An electron and a repulsive charge in a quarter disc: local-energy bounds

In effective atomic units, H = −½∇² + 1/r acts in the 2D continuum region r < 3, 0 < φ < π/2, with ψ = 0 at r = 3 and ψ = 0 on the flat part of the boundary. Bound E, the second level with the angular factor sin 2φ, from both sides. Levels are counted within that sector.

Bounds, including intermediate ones, are rounded outwards (lower ones down, upper ones up). Gaps and shortfalls come from the printed numbers.

Since 1/r ≥ 1/3, and the second level without it is at least 3.936, E ≥ 4.269.

The angular factor is an eigenfunction of the angular Laplacian with eigenvalue −4. Put r = 3x and write the radial function as r² f(x). On 0 < x < 1,
  Hf = [−x f″ − 5f′ + 6f]/(18x).
The boundary condition is f(1) = 0. Any such f with one simple node and a bounded local energy e = Hf/f is the second eigenfunction of H − e, with eigenvalue 0, so E lies between the extremes of e. The node is put at x = 5/8. For e to stay finite, f needs f′(0) = (6/5)f(0) (the cusp), f″(1) = −5f′(1) and f″(5/8) = −8f′(5/8).

The simplest choice is f = 23875 + 28650x − 357415x² + 617018x³ − 402624x⁴ + 90496x⁵ = (1 − x)(5 − 8x)(4775 + 18145x − 31946x² + 11312x³). Then e = (148696 − 116786x + 11312x²)/(14325 + 54435x − 95838x² + 33936x³), which is least near x = 0.61 and greatest at x = 0, so 4.17 ≤ E ≤ 10.39.

Degree 6 allows:
  f = (1 − x)(5 − 8x)(100 + 380x − 99x² − 847x³ + 520x⁴) = 500 + 600x − 4635x² + 92x³ + 12819x⁴ − 13536x⁵ + 4160x⁶,
  f′ = 600 − 9270x + 276x² + 51276x³ − 67680x⁴ + 24960x⁵,
  f″ = −9270 + 552x + 153828x² − 270720x³ + 124800x⁴,
  18x·Hf = 59220x − 29742x² − 409656x³ + 686034x⁴ − 330816x⁵ + 24960x⁶,
  e = (1974 + 4141x − 6047x² + 520x³)/(300 + 1140x − 297x² − 2541x³ + 1560x⁴).
Expand both polynomials in x^j(1 − x)^(4 − j):
j | numerator | denominator | ratio
0 | 1974 | 300 | 6.58
1 | 12037 | 2340 | 5.14
2 | 18220 | 4923 | 3.70
3 | 8745 | 1485 | 5.89
4 | 588 | 162 | 3.63
The denominators are positive, so f has no other zero and e is a weighted mean of the ratios. Rows 4 and 0, rounded outwards, prove 3.62 ≤ E ≤ 6.58.

Degree 8 does better:
  f = (1 − x)(5 − 8x)(175 + 665x + 328x² − 1844x³ − 653x⁴ + 2357x⁵ − 920x⁶) = 875 + 1050x − 5605x² − 8164x³ + 23331x⁴ + 5522x⁵ − 40465x⁶ + 30816x⁷ − 7360x⁸,
  f′ = 1050 − 11210x − 24492x² + 93324x³ + 27610x⁴ − 242790x⁵ + 215712x⁶ − 58880x⁷,
  f″ = −11210 − 48984x + 279972x² + 110440x³ − 1213950x⁴ + 1294272x⁵ − 412160x⁶,
  18x·Hf = 73560x + 137814x² − 795576x³ − 108504x⁴ + 2461032x⁵ − 2615622x⁶ + 891456x⁷ − 44160x⁸,
  e = (2452 + 10969x − 1923x² − 26167x³ + 17077x⁴ − 920x⁵)/(525 + 1995x + 984x² − 5532x³ − 1959x⁴ + 7071x⁵ − 2760x⁶).
Expand both polynomials in x^j(1 − x)^(6 − j):
j | numerator | denominator | ratio
0 | 2452 | 525 | 4.670
1 | 25681 | 5145 | 4.991
2 | 89702 | 18834 | 4.763
3 | 124871 | 28854 | 4.328
4 | 73508 | 15174 | 4.844
5 | 16598 | 3618 | 4.588
6 | 1488 | 324 | 4.593
Rows 3 and 1, rounded outwards, prove 4.327 ≤ E ≤ 4.992. Subdivision sharpens that to 4.592 ≤ E ≤ 4.812, with e least near x = 0.998.

The next level in the sector is Δ ≈ 3.67 higher. Polynomials that share a numerical solution's node, near x = 0.6257, are fitted to flatten e about its energy. Checked exactly, they give:
degree | lower | upper | gap/Δ | seconds
7 | 4.37 | 4.99 | 0.17 | 0.009
9 | 4.633 | 4.667 | 0.0093 | 0.02
11 | 4.6482 | 4.6494 | 3.3e-4 | 0.02
13 | 4.648754 | 4.648790 | 9.8e-6 | 0.03
16 | 4.648771691 | 4.648771724 | 9.0e-9 | 0.05

At E ≈ 4.649 the eigenfunction's series begins 1 + 1.2x − 6.37x² − 6.60x³ + 15.4x⁴ + 14.3x⁵, and f/875 begins 1 + 1.2x − 6.41x² − 9.33x³ + 26.7x⁴ + 6.31x⁵. The printed f of degree 8 has ⟨r⟩ ≈ 1.683, against 1.690 for the eigenfunction (both uncertified). Its bounds are 0.060 Δ apart, while its mean energy is only 7.4e-5 Δ above E (from unrounded values). With the node held at 5/8, the fit of degree 16 gives only 4.628 ≤ E ≤ 4.663, a gap of 0.0095 Δ. The comparison bound falls short of the best upper bound by 0.10 Δ (potential's minimum).

Local-energy bounds on the same level with ∂ψ/∂r = −σψ at r = 3:
σ | lower | upper
0 | 3.1420 | 3.1421
0.3 | 3.2504 | 3.2505
3 | 3.9323 | 3.9324
∞ (ψ = 0) | 4.6487 | 4.6488